Local energies for a lattice exciton on a sawtooth ring of four triangles

The bonds ⟨ij⟩ are 1–2, 1–3, 1–7, 1–8, 2–3, 3–4, 3–5, 4–5, 5–6, 5–7, 6–7, 7–8. An electron hops with amplitude −t and a hole with −t′. They have energy U on the same site and V on bonded sites. Enclose the lowest eigenvalue E₀ for
  (a) t = 1; t′ = 1; U = −3; V = 0
  (b) t = 1; t′ = 2; U = −4; V = −1

Bounds are rounded outwards (lower ones down, upper ones up). Percentages come from the rounded numbers as printed.

(a) Let ψ depend on the particles' sites, in the order named. No off-diagonal element is positive, so by Perron–Frobenius some ground state is nonnegative and has every symmetry. Up to the site permutations (1 3 5 7)(2 4 6 8) and (1 3)(4 8)(5 7), the amplitudes (with their weights) are ψ₁ on [1,1] (4), ψ₂ on [1,2] (8), ψ₃ on [1,3] (8), ψ₄ on [1,4] (8), ψ₅ on [1,5] (4), ψ₆ on [2,1] (8), ψ₇ on [2,2] (4), ψ₈ on [2,4] (8), ψ₉ on [2,5] (8), ψ₁₀ on [2,6] (4). The weight w counts the configurations that share an amplitude. H is symmetric for the squared norm Σ wψ², and ⟨H⟩ = Σ wψ(Hψ)/Σ wψ². On the amplitudes, H acts as
  (Hψ)₁ = −3ψ₁ − 2ψ₂ − 4ψ₃ − 2ψ₆
  (Hψ)₂ = −ψ₁ − ψ₂ − ψ₃ − ψ₄ − ψ₇ − ψ₈
  (Hψ)₃ = −2ψ₁ − ψ₂ − ψ₄ − 2ψ₅ − ψ₆ − ψ₉
  (Hψ)₄ = −ψ₂ − ψ₃ − ψ₄ − ψ₅ − ψ₈ − ψ₁₀
  (Hψ)₅ = −4ψ₃ − 2ψ₄ − 2ψ₉
  (Hψ)₆ = −ψ₁ − ψ₃ − ψ₆ − ψ₇ − ψ₈ − ψ₉
  (Hψ)₇ = −2ψ₂ − 2ψ₆ − 3ψ₇
  (Hψ)₈ = −ψ₂ − ψ₄ − ψ₆ − ψ₉
  (Hψ)₉ = −ψ₃ − ψ₅ − ψ₆ − ψ₈ − ψ₉ − ψ₁₀
  (Hψ)₁₀ = −2ψ₄ − 2ψ₉
The row sums are −11, −6, −8, −6, −8, −6, −7, −4, −6, −4, so E₀ ≥ −11 (Gershgorin).

For any positive ψ, the lowest level is a weighted average of the entry-by-entry ratios Hψ/ψ, as the overlap of ψ with that nonnegative ground state shows. So the least ratio is a lower bound (Barta), while ⟨H⟩ is an upper bound. ψ = (4, 2, 3, 2, 3, 2, 2, 1, 2, 1) gives Hψ = (−32, −14, −22, −12, −20, −14, −14, −8, −12, −8), with ratios of about −8, −7, −7.33, −6, −6.67, −7, −7, −8, −6, −8. The least gives E₀ ≥ −8, and ⟨H⟩ = (−512 − 224 − 528 − 192 − 240 − 224 − 112 − 64 − 192 − 32)/(64 + 32 + 72 + 32 + 36 + 32 + 16 + 8 + 32 + 4) = −290/41 ≤ −7.0731.

ψ = (10, 4, 6, 3, 5, 4, 4, 2, 3, 2) gives Hψ = (−70, −29, −44, −22, −36, −29, −28, −14, −22, −12), with ratios of about −7, −7.25, −7.33, −7.33, −7.2, −7.25, −7, −7, −7.33, −6. The least gives E₀ ≥ −22/3 ≥ −7.3334, and ⟨H⟩ = (−2800 − 928 − 2112 − 528 − 720 − 928 − 448 − 224 − 528 − 96)/(400 + 128 + 288 + 72 + 100 + 128 + 64 + 32 + 72 + 16) = −2328/325 ≤ −7.1630.

Hence −7.3334 ≤ E₀ ≤ −7.1630, a gap of 4.1% of the trial energy's depth below the best unsymmetrized configuration (at −3). Numerically (uncertified) E₀ ≈ −7.1682, so the lower bound has 97% of the slack.

(b) Now
  (Hψ)₁ = −4ψ₁ − 4ψ₂ − 6ψ₃ − 2ψ₆
  (Hψ)₂ = −2ψ₁ − 2ψ₂ − 2ψ₃ − ψ₄ − ψ₇ − ψ₈
  (Hψ)₃ = −3ψ₁ − 2ψ₂ − ψ₃ − 2ψ₄ − 3ψ₅ − ψ₆ − ψ₉
  (Hψ)₄ = −ψ₂ − 2ψ₃ − ψ₄ − 2ψ₅ − ψ₈ − ψ₁₀
  (Hψ)₅ = −6ψ₃ − 4ψ₄ − 2ψ₉
  (Hψ)₆ = −ψ₁ − ψ₃ − 3ψ₆ − 2ψ₇ − 2ψ₈ − 2ψ₉
  (Hψ)₇ = −2ψ₂ − 4ψ₆ − 4ψ₇
  (Hψ)₈ = −ψ₂ − ψ₄ − 2ψ₆ − 2ψ₉
  (Hψ)₉ = −ψ₃ − ψ₅ − 2ψ₆ − 2ψ₈ − 2ψ₉ − 2ψ₁₀
  (Hψ)₁₀ = −2ψ₄ − 4ψ₉
The row sums are −16, −9, −13, −8, −12, −11, −10, −6, −10, −6, so E₀ ≥ −16.

ψ = (4, 2, 3, 2, 3, 2, 2, 1, 2, 1) gives Hψ = (−46, −23, −36, −18, −30, −23, −20, −12, −18, −12), with ratios −11.5, −11.5, −12, −9, −10, −11.5, −10, −12, −9, −12. The least gives E₀ ≥ −12, and ⟨H⟩ = (−736 − 368 − 864 − 288 − 360 − 368 − 160 − 96 − 288 − 48)/(64 + 32 + 72 + 32 + 36 + 32 + 16 + 8 + 32 + 4) = −447/41 ≤ −10.9024.

ψ = (14, 7, 10, 5, 8, 7, 6, 4, 5, 3) gives Hψ = (−158, −77, −112, −55, −90, −75, −66, −36, −56, −30), with ratios of about −11.29, −11, −11.2, −11, −11.25, −10.71, −11, −9, −11.2, −10. The least gives E₀ ≥ −79/7 ≥ −11.2858, and ⟨H⟩ = (−8848 − 4312 − 8960 − 2200 − 2880 − 4200 − 1584 − 1152 − 2240 − 360)/(784 + 392 + 800 + 200 + 256 + 392 + 144 + 128 + 200 + 36) = −1312/119 ≤ −11.0252.

Hence −11.2858 ≤ E₀ ≤ −11.0252, a gap of 3.7% of the trial energy's depth below the best unsymmetrized configuration (at −4). Numerically E₀ ≈ −11.0510, so the lower bound has 90% of the slack.